Stretching zero-point energy of oxaziridine

Consider the 3 bonds to hydrogen of oxaziridine (SMILES C1NO1), leaving out all other motion: 1 is N–H (1.030 Å, a = 2.24 Å⁻¹); 2 is C–H (1.102 Å, a = 1.95 Å⁻¹); 3 is C–H (1.100 Å, a = 1.94 Å⁻¹). With Δrᵢ a bond's extension and aᵢ its Morse parameter, let xᵢ = aᵢΔrᵢ ∈ ℝ, pᵢ = −i∂/∂xᵢ and yᵢ = 1 − exp(−xᵢ). Wilson's kinetic matrix and B3LYP/def2-SVP force constants, rounded and without couplings under 0.4%, give symmetric matrices g and f. In cm⁻¹, H = p·gp + y·fy, with

p·gp = 90p₁² + 68.9p₂² + 68.2p₃² − 4.4p₂p₃,
y·fy = 31900y₁² + 34800y₂² + 35800y₃² + 440y₂y₃.

Bound its lowest eigenvalue E. All claims are about this model, not about experiment.

Bounds, including any figure marked "at least", are rounded outwards (lower ones down, upper ones up); within lower bounds, ε and d·η/2 are rounded up, and the bonds' energies down. The percentages below come from the printed numbers.

Uncoupled, each bond would be a Morse oscillator with energy √(gᵢᵢfᵢᵢ) − gᵢᵢ/4, in all 1671.9025 + 1531.2323 + 1545.4992 = 4748.6340. Since |2gᵢⱼpᵢpⱼ| ≤ ε(gᵢᵢpᵢ² + gⱼⱼpⱼ²) for ε = |gᵢⱼ|/√(gᵢᵢgⱼⱼ), and likewise for f, paying for the cross terms leaves the shares (1, 0.967, 0.967) of the gᵢᵢ and (1, 0.993, 0.993) of the fᵢᵢ. So E ≥ 1671.9 + 1500.69 + 1514.67 = 4687.26, and with one quantum in bond 2 the next level is at least 7588.72.

Completing a square with any vector field F(x) gives p·gp ≥ div F − F·g⁻¹F. Take F = N(y − η) for a matrix N with diagonal d, so that div F = Σdᵢ(1 − yᵢ), and put η = f⁻¹d/2. What remains is a quadratic form, and

E ≥ tr N − d·η/2 whenever f − Nᵀg⁻¹N ⪰ 0.

For N = diag(1694.4, 1528.1, 1542.1) that matrix has the pivots 0.0960, 874, 0.0649, and E ≥ 4764.6 − 55.68. The choice N = √(gf) makes the matrix vanish. Its trace is half the sum of the harmonic frequencies 3067.8, 3153.1, 3388.8, which before their rounding is at least 4804.8376. It has d = (1694.40, 1548.17, 1562.26) and η = (0.0266, 0.0221, 0.0217), whose unrounded values give d·η/2 ≤ 56.5502. A rounded version that passes the test exactly is N = [1694.4, 0, 0; 0, 1548.17, −20.45; 0, −19.79, 1562.26], which gives 4748.279.

From above, take the product of exp(−bᵢ(1 − mᵢ)xᵢ + bᵢyᵢ), with b = (18.83, 22.47, 22.91) and means ⟨y⟩ = m = (0.0266, 0.0221, 0.0217). Its energy is 2346.073 (kinetic) + 2346.137 (variances) + 56.637 (m·fm). Ritz's method multiplies it by polynomials in y. Each distance below is to the best opposite bound, 4748.291721 or 4748.291722, relative to the anharmonic correction 56.5502.

method | bound | distance | time
N diagonal | ≥ 4708.92 | 70% | 20 ms
N on bonds that meet (5 entries) | ≥ 4748.2874 | 0.0076% | 20 ms
N full (9 entries) | ≥ 4748.2874 | 0.0076% | 2 ms
degree 0 (1 function) | ≤ 4748.85 | 0.99% | 10 ms
degree 2 (10 functions) | ≤ 4748.3000 | 0.015% | 20 ms
degree 4 (35 functions) | ≤ 4748.291729 | 1.4×10⁻⁵% | 10 ms
degree 6 (84 functions) | ≤ 4748.291722 | 1.8×10⁻⁶% | 20 ms

Temple's inequality, with the variance 0.0005994 at degree 6 and the next level's bound 7588.72, gives E ≥ 4748.291721. That beats the full N. So 4748.291721 ≤ E ≤ 4748.291722 for oxaziridine, and the uncoupled value is too high by at least 0.34.

Forcing some entries of N to zero, and maximizing its trace again, shows what the 3 kinds of pair with the largest |NᵢⱼNⱼᵢ| are worth; the loss is the fall in the lower bound. Couplings are relative to the geometric mean of the diagonal, and the correlation of the y's is the Ritz state's.

pairs | bonds | in g | in f | correlation | loss
(2,3) | C–H, C–H | −0.032 | 0.006 | −0.019 | 39
(1,2) | N–H, C–H | 0 | 0 | 0.000 | <0.3
(1,3) | N–H, C–H | 0 | 0 | 0.000 | <0.3

For other masses, recalculate the full N, and the Ritz value at degree 6 with b and m adapted to the new g. A deuteron on bond 1 makes g₁₁ = 48.07 and 4302.6860 ≤ E ≤ 4302.6903. A deuteron on bond 2 makes g₂₂ = 37.12 and 4344.0345 ≤ E ≤ 4344.0397. A deuteron on bond 3 makes g₃₃ = 36.75 and 4340.3137 ≤ E ≤ 4340.3190. In this model deuterium therefore prefers bond 1 (N–H), by at least 37 cm⁻¹.

Gaps and ratios use the printed bounds unless stated. Intermediate decimals and uncertified values are each rounded from full precision. The final lower bound is from Temple's inequality. The rounded N that is printed proves less.